Rydberg blockade on a 32-site patch of the square lattice, at detuning Δ = 1

32 atoms sit on a square grid of spacing 1 (dots are empty):
  .  .  1  2  .  .
  3  4  5  6  7  8
  9 10 11 12 13 14
  . 15 16 17 18  .
 19 20 21 22 23 24
 25 26 27 28 29 30
  .  . 31 32  .  .
A radius of 2.1 blockades 129 pairs. No such pair may be doubly excited. In units of half the Rabi frequency, H = −Σ σˣᵢ − Δk on the allowed configurations, where k counts excited atoms and Δ = 1. Bound the lowest energy E₀.

Bounds, including those on Hψ/ψ, ⟨k⟩ and the cliques' levels, are rounded outwards (lower ones down, upper ones up). Widths come from the printed bounds.

Keeping the blockade only inside the cliques {1,2,5,6}, {3,4,9,10}, {7,8,13,14}, {11,15,16,17,21}, {12,18,22}, {19,20,25,26}, {23,24,29,30}, {27,28,31,32} enlarges the space, which can only lower the energy. Each clique is then a superatom whose drive grows as √size, with lowest level −(1 + √(1 + 4×5))/2 > −2.792, −(1 + √(1 + 4×4))/2 > −2.562 and −(1 + √(1 + 4×3))/2 > −2.303, so E₀ ≥ −2.792 − 6×2.562 − 2.303 = −20.467.

Off-diagonal elements are ≤ 0, so E₀ ≥ min Hψ/ψ for any ψ > 0 (Barta). The N(k) configurations with k excitations leave at most F(k) atoms free to be excited. Take ψ = 0.64ᵏ. Then Hψ/ψ (last column) is lowest for an excited set that leaves the most free:
k | N | such a set | its free atoms | F | −k/0.64 − k − 0.64F ≥
0 | 1 | {} | {1…32} | 32 | −20.48
1 | 32 | {3} | {1,2,6,7,8,11…32} | 27 | −19.85
2 | 367 | {1,3} | {7,8,12…32} | 23 | −19.85
3 | 1936 | {1,3,8} | {12,15…32} | 19 | −19.85
4 | 5046 | {1,3,8,12} | {15,19,20,21,23…32} | 14 | −19.21
5 | 6556 | {1,3,15,25,31} | {7,8,12,13,14,18,22,23,24,29,30} | 11 | −19.86
6 | 4069 | {1,3,8,12,15,25} | {23,24,28…32} | 7 | −19.86
7 | 1014 | {1,3,8,12,15,25,31} | {23,24,29,30} | 4 | −20.5
8 | 44 | {1,3,7,15,22,25,30,31} | {} | 0 | −20.5
So this ψ gives E₀ ≥ −20.50. From above, ψ = 0.65ᵏ weights the rows by N×0.4225ᵏ ≈ 1, 13.5, 65.5, 146, 161, 88.3, 23.1, 2.44, 0.0447. The unrounded weights give ⟨k⟩ ≥ 3.641, so E₀ ≤ −(1 + 2/0.65)⟨k⟩ ≤ −14.84.

Now let ψ be any function of k. Barta gives E₀ ≥ −19.79 if every ratio r(k) = ψ(k+1)/ψ(k) has F(k)r(k) ≤ 19.79 − k − k/r(k−1). Rounding each down:
  r(0) = 19.79/32 → 0.618
  r(1) = (19.79 − 1 − 1/0.618)/27 → 0.635
  r(2) = (19.79 − 2 − 2/0.635)/23 → 0.636
  r(3) = (19.79 − 3 − 3/0.636)/19 → 0.635
  r(4) = (19.79 − 4 − 4/0.635)/14 → 0.677
  r(5) = (19.79 − 5 − 5/0.677)/11 → 0.673
  r(6) = (19.79 − 6 − 6/0.673)/7 → 0.696
  r(7) = (19.79 − 7 − 7/0.696)/4 → 0.683
and finally 19.79 − 8 − 8/0.683 ≈ 0.077 ≥ 0. This is a tridiagonal eigenproblem with squared off-diagonals (k+1)F(k) = 32, 54, 69, 76, 70, 66, 49, 32. Rayleigh's upper bound replaces F(k) by its mean (k+1)N(k+1)/N(k), giving 32, 2²×367/32 ≈ 45.9, 3²×1936/367 ≈ 47.5, 4²×5046/1936 ≈ 41.7, 5²×6556/5046 ≈ 32.5, 6²×4069/6556 ≈ 22.3, 7²×1014/4069 ≈ 12.2, 8²×44/1014 ≈ 2.78.

Or each excited atom brings its own factor:
atoms | neighbours | factor | true occupation ≈
3, 8, 25, 30 | 3: {4,5,9,10} | 0.88 | 0.41
1, 2, 31, 32 | 1: {2,4,5,6,11} | 0.76 | 0.28
9, 14, 19, 24 | 9: {3,4,10,11,15,19} | 0.68 | 0.10
4, 7, 26, 29 | 4: {1,3,5,6,9,10,11,15} | 0.46 | 0.04
10, 13, 20, 23 | 10: {3,4,5,9,11,12,15,16,20} | 0.46 | 0.05
5, 6, 27, 28 | 5: {1,2,3,4,6,7,10,11,12,16} | 0.5 | 0.02
15, 18 | 15: {4,9,10,11,16,17,19,20,21,26} | 0.68 | 0.12
16, 17 | 16: {5,10,11,12,15,17,18,20,21,22,27} | 0.54 | 0.09
11, 12, 21, 22 | 11: {1,4,5,6,9,10,12,13,15,16,17,21} | 0.55 | 0.06
Of the 19,065 configurations, none is worse than the first of these three:
  none excited, all free: −4×0.76 − 4×0.88 − 8×0.46 − 4×0.5 − 6×0.68 − 4×0.55 − 2×0.54 ≥ −19.600
  {1,3,8,12,15,23,25,31} excited, none free: −8 − 2/0.76 − 3/0.88 − 1/0.55 − 1/0.68 − 1/0.46 ≥ −19.504
  {1,3,8,12,15,25,29,31} excited, none free: −8 − 2/0.76 − 3/0.88 − 1/0.55 − 1/0.68 − 1/0.46 ≥ −19.504
So E₀ ≥ −19.600, against −20.50 with one factor.

Barta's and Rayleigh's bounds, each optimized separately, with parameters counted after symmetry and widths relative to the 7.8283 that driving provably gains below −8:
  ψ(k), from the two tridiagonal eigenvalues (8 parameters): [−19.7828, −14.9412], 62%
  a factor per excited atom (9 parameters, 0.2 s): [−19.5256, −15.6806], 49%
  × a function of k (16 parameters, 0.2 s): [−18.0964, −15.7034], 31%
  × a factor per free atom (25 parameters, 0.5 s): [−16.4901, −15.8110], 8.7%
  × pair factors at distance 2 in the blockade graph (75 parameters, 5 s): [−16.1943, −15.8174], 4.8%
  eigenvector (all 19,065 configurations): [−15.8284, −15.8283]

Elsewhere ψ(k) gives [−6.48, −5.78] at Δ = −4, [−15.38, −11.84] at Δ = 0, [−25.23, −19.37] at Δ = 2 and [−161.58, −160.14] at Δ = 20. For large Δ the ends approach −8Δ − 32/Δ and −8Δ − 2.78/Δ.